Free energy of the Ising model with three-spin terms on the triangular lattice

The infinite triangular lattice has a site at each integer (x,y). Bonds join sites that differ by (1,0), (0,1) or (1,−1). Each site has a spin + or −, and δᵢⱼ is 1 for equal spins and 0 otherwise. Likewise uᵢ = 1 marks a + spin, and tᵢⱼₖ = 1 three spins whose product is +. The Boltzmann weight has a factor (5/4)^δᵢⱼ for each bond and 2^(tᵢⱼₖ) for each triangle of bonds. Z sums these weights on a box of N sites with free boundaries. Bound p = lim (ln Z)/N, which is −βf per site.

Bounds are rounded outwards (lower ones down, upper ones up). Gaps and percentages come from the printed numbers, unless stated otherwise.

Give the states +, − independent probabilities (181/182, 1/182) on every site. By Gibbs–Bogoliubov, p is at least any state's entropy plus its mean log weight, here 0.03407 + 2.96721 ln(5/4) + 1.96739 ln 2, so p ≥ 2.0598.

Order the sites by y, then x, and write the weight as a product of one factor W per site, which depends on that site and on a few earlier ones, its shield. Summing over the last site turns its W into a number R(shield), and so on backwards, so each site multiplies Z by between min R and max R. Moving a positive factor from some sites in one W to their translates in another leaves p unchanged, and can make R more even. Site 0 is the origin, and its shield is the first k of 1, 2, … = (−1,0), (1,−1), (0,−1), (2,−1), (3,−1), (−2,0), (4,−1), (−3,0), (5,−1), (−4,0), (6,−1), (−5,0).

With nothing moved, only the sites that interact with site 0 matter.
W = (5/4)^(δ₀₁ + δ₀₂ + δ₀₃) · 2^(t₀₁₃ + t₀₂₃), so R(+++) = 125/16 + 1 = 141/16, R(++−) = 25/16 + 5 = 105/16, R(−−+) = 5/4 + 25/4 = 15/2, R(−−−) = 4 + 125/64 = 381/64, and otherwise R = 45/8.
Hence 45/8 ≤ e^p ≤ 141/16, and 1.727 ≤ p ≤ 2.177.

At k = 4, move factors from 1,2 to 0,4; 1,3 to 0,2; 2,3 to 0,1; 3 to 0 and 1,2,3 to 0,4,2.
W = (5/4)^(t₀₂₄ − t₁₂₃ + u₀ − u₃ + δ₀₁ + δ₀₂ + δ₀₃) · 2^(t₀₁₃ + t₀₂₃) · (7/6)^(δ₀₄ − δ₁₂) · (9/8)^(δ₀₂ − δ₁₃) · (11/10)^(δ₀₁ − δ₂₃), so R(++++) = 8.256, R(+++−) = 5.3571 + 0.6465 ≈ 6.004, R(++−+) = 7.307, R(++−−) = 2.072 + 6.250 = 8.322, R(+−++) = R(−+−−) = 6.065, R(+−+−) = 6.153, R(+−−+) = R(−++−) = 6.113, R(+−−−) = 6.108, R(−+++) = 6.661, R(−+−+) = 6.090, R(−−++) = 6.304, R(−−+−) = 6.021, R(−−−+) = 6.133, R(−−−−) = 6.282.
Hence, rounding outwards, 6.003 ≤ e^p ≤ 8.322, and 1.792 ≤ p ≤ 2.119.

Next, arbitrary moved factors are optimized for each side separately, the lower one by a local search. The upper bound is then the Markov entropy decomposition, which replaces the entropy per site by that of a site given its shield. Gaps are relative to Δ = p − 1.7210, the gain over uniformly random states, which is 0.341 at the midpoint of the best bounds.
k | shield states | p ≥ | p ≤ | gap/Δ | time
3 | 8 | 2.061 | 2.084 | 6.7% | 0.2 s
4 | 16 | 2.0618 | 2.0657 | 1.1% | 0.2 s
5 | 32 | 2.0618 | 2.0656 | 1.1% | 0.3 s
6 | 64 | 2.06188 | 2.06232 | 0.13% | 0.4 s
8 | 256 | 2.061892 | 2.061969 | 0.023% | 0.5 s
10 | 1,024 | 2.061893 | 2.061908 | 0.0044% | 2 s
12 | 4,096 | 2.0618939 | 2.0618967 | 0.00082% | 45 s

Adding (−2,0) at k = 6 divides the gap by 8.6. At k = 8, the upper bound is 2.177 with nothing moved, 2.1319 with one-site factors, 2.0746 with pairs, 2.062016 with triples, 2.061974 with four-site factors and 2.061969 with all. Leaving one site that doesn't interact with site 0 out of the k = 8 shield raises the unrounded upper bound by these shares of Δ: (2,−1) 5.7%, (3,−1) 0.71%, (−2,0) 1.1%, (4,−1) 0.10%, (−3,0) 0.094%.

The local distribution that attains the k = 12 upper bound has, uncertified, ⟨δᵢⱼ⟩ = 0.983 and ⟨tᵢⱼₖ⟩ = 0.978, against 0.989 and 0.984 in the product state. With the weight 2^(tᵢⱼₖ) changed to w^(tᵢⱼₖ), w = 400/201 gives p ≤ 2.0521441 and w = 201/100 gives p ≤ 2.0716577. As p is convex in ln w, with slope 2⟨tᵢⱼₖ⟩, chords to p ≥ 2.0618939 prove 0.9774 ≤ ⟨tᵢⱼₖ⟩ ≤ 0.9789, averaged over triangles.